Ground-space overlaps and the gap of a qutrit chain with a matrix-product ground state

On an infinite chain with the states |0⟩, |1⟩, |2⟩, Ω has amplitudes ⋯A(s₁)A(s₂)⋯, where
A(0) = [[1,0,0], [0,0,0], [0,0,0]]
A(1) = [[0,0,1], [0,0,0], [0,2,0]]
A(2) = [[2,−1,0], [2,−2,0], [0,0,0]]
In H = Σhᵢ, each h projects 3 adjacent sites on the kernel of their density matrix in Ω. Bound the bulk gap Δ.

All bounds are rounded outwards (lower ones down, upper ones up). Percentages come from the printed bounds.

The entries of A(s₁)A(s₂)A(s₃) give the 3-site states that occur in Ω:
(1,1): |000⟩ + 2|002⟩ + 2|020⟩ + 2|022⟩ + 4|112⟩ + 2|200⟩ + 4|202⟩ + 2|220⟩ + 4|222⟩
(1,2): −|002⟩ + 2|011⟩ − 4|112⟩ − 2|202⟩ + 4|211⟩ − 2|222⟩
(1,3): |001⟩ + 2|021⟩ + 2|201⟩ + 2|221⟩
(2,1): 2|200⟩ + 4|202⟩ + 4|222⟩
(2,2): −2|202⟩ + 4|211⟩ − 4|222⟩
(2,3): 2|201⟩
(3,1): 4|120⟩
(3,2): 4|122⟩
(3,3): 4|121⟩
They span 9 of 27 dimensions. Products of length 3 span all 3×3 matrices and 4 sites have exactly 9 zero-energy states. So on any longer stretch those differ only by their end indices, and Ω is the infinite chain's only one.

Lower bounds. Let εₘ be the least nonzero level of m consecutive terms with open ends. Terms more than 2 apart commute, so their products are ≥ 0, and ‖h‖ ≤ 1. Squaring the block and adding its translates, as Knabe did, then gives Δ ≥ (mεₘ − 2²)/(m − 2), which no length below makes positive. A semidefinite program also finds a γ for which H² − γH splits into positive m-term pieces and positive distant products, so Δ ≥ γ.
m | largest matrix | εₘ ≥ | unknowns in the program | γ | seconds
3 | 69 | 0.1516 | 384 | fails (≈ −0.19) | 0.2
4 | 166 | 0.1479 | 3510 | 0.0894 | 10
5 | 407 | 0.1548 | – | not run | 0.2
6 | 982 | 0.1590 | – | not run | 2

The transfer map E(X) = ΣA(s)XA(s)ᵀ is [[5,−2,−2,1,1], [4,−4,−2,2,0], [4,−2,−4,2,0], [4,−4,−4,4,0], [0,0,0,4,0]] on X₁₁,X₁₂,X₂₁,X₂₂,X₃₃ and [[0,2], [0,0]] on X₁₃,X₃₂ (likewise transposed). From (x + 2)x⁴(x − 2)(x − 4)(x² + 3x + 4) = 0 its top eigenvalue is λ = 4, with left eigenvector L = [[4,−2,0], [−2,3,0], [0,0,1]] and right R = [[2,1,0], [1,1,0], [0,0,1]]. The next in modulus is 2, so the correlation length is 1.44.

Inner products of n-site ground states are entries of Eⁿ, here block by block:
E²: [[13,−2,−2,5,5], [4,4,0,0,4], [4,0,4,0,4], [4,0,0,4,4], [16,−16,−16,16,0]]; [[0,0], [0,0]]
E³: [[69,−34,−34,45,13], [36,−24,−16,28,4], [36,−16,−24,28,4], [36,−24,−24,36,4], [16,0,0,16,16]]; [[0,0], [0,0]]
They fix δ = ‖G_XY G_YZ − G_XYZ‖, where G projects on the zero-energy states of adjacent stretches X, Y, Z. Following Fannes, Nachtergaele and Werner, cover the chain by blocks XY of m terms, s = |X| = |Z| sites apart. Each is at least εₘ(1 − G), and those projectors add up to an operator with gap at least 1 − 2δ. Averaging over the s placements gives Δ ≥ (s/m)εₘ(1 − 2δ):
3+2+3 sites: δ ≤ 0.822, no bound
3+3+3 sites: δ ≤ 0.389, Δ ≥ (3/4)·0.1479·0.222 ≥ 0.0246
4+3+4 sites: δ ≤ 0.272, Δ ≥ (4/5)·0.1548·0.456 ≥ 0.0564
4+4+4 sites: δ ≤ 0.141, Δ ≥ (4/6)·0.1590·0.718 ≥ 0.0761
Nachtergaele's martingale method instead sorts an excitation by the leftmost site Z at which it leaves the ground space. If YZ has n sites and m terms, X is infinite and δ√n < 1, then Δ ≥ εₘ(1 − δ√n)²/m:
∞+4+1 sites: δ ≤ 0.218, δ√5 ≤ 0.488, Δ ≥ 0.1516·0.512²/3 ≥ 0.0132
∞+5+1 sites: δ ≤ 0.086, δ√6 ≤ 0.211, Δ ≥ 0.1479·0.789²/4 ≥ 0.0230
∞+6+1 sites: δ ≤ 0.0498, δ√7 ≤ 0.132, Δ ≥ 0.1548·0.868²/5 ≥ 0.0233
∞+7+1 sites: δ ≤ 0.0299, δ√8 ≤ 0.085, Δ ≥ 0.1590·0.915²/6 ≥ 0.0221

One site has density matrix [[1,0,1], [0,1,0], [1,0,2]]/4. A single mode Σₓe^(ikx)(Oₓ − ⟨O⟩)Ω is orthogonal to Ω, so Δ is at most its energy f/S, where f and S are the Fourier sums over all x of ⟨O₀†HOₓ⟩ and of the connected Cₓ = ⟨O₀†Oₓ⟩. Leaving out each O that repeats a bound:
O | ⟨O⟩ | C₀, C₁, C₂ | f | k | S | Δ ≤
|0⟩⟨0| | 1/4 | 3/16, 0, 1/64 | 0.319 + 0.123 cos k − 0.0244 cos 2k | π | 1/4 | 0.687
|0⟩⟨1| | 0 | 1/4, 0, 0 | 0.538 | 0 | 1/4 | 2.16
|0⟩⟨2| | 1/4 | 7/16, 1/32, 3/128 | 0.970 + 0.200 cos k − 0.0592 cos 2k | π | 5/12 | 1.71
|1⟩⟨0| | 0 | 1/4, 0, 0 | 0.321 | 0 | 1/4 | 1.29
|1⟩⟨1| | 1/4 | 3/16, 1/16, −1/32 | 0.132 + 0.132 cos k | 2π/3 | 5/28 | 0.370
|1⟩⟨2| | 0 | 1/2, 0, 0 | 0.884 | 0 | 1/2 | 1.77
|2⟩⟨0| | 1/4 | 3/16, 1/32, 3/128 | 0.23956 + 0.026662 cos k − 0.030974 cos 2k | 0 | 21/64 | 0.717
|2⟩⟨1| | 0 | 1/4, 0, 0 | 0.404 | 0 | 1/4 | 1.62
Optimizing a plane wave of one tensor that replaces the A's on 1, 2, 3, 4 sites (18, 54, 162, 486 parameters, 1 s) gives Δ ≤ 0.205, 0.194, 0.179, 0.177 at k = 19π/24.

So 0.0894 ≤ Δ ≤ 0.177, a width of 49% of the upper bound. Overlapping blocks reach 43% of the upper bound, and the martingale method 13%.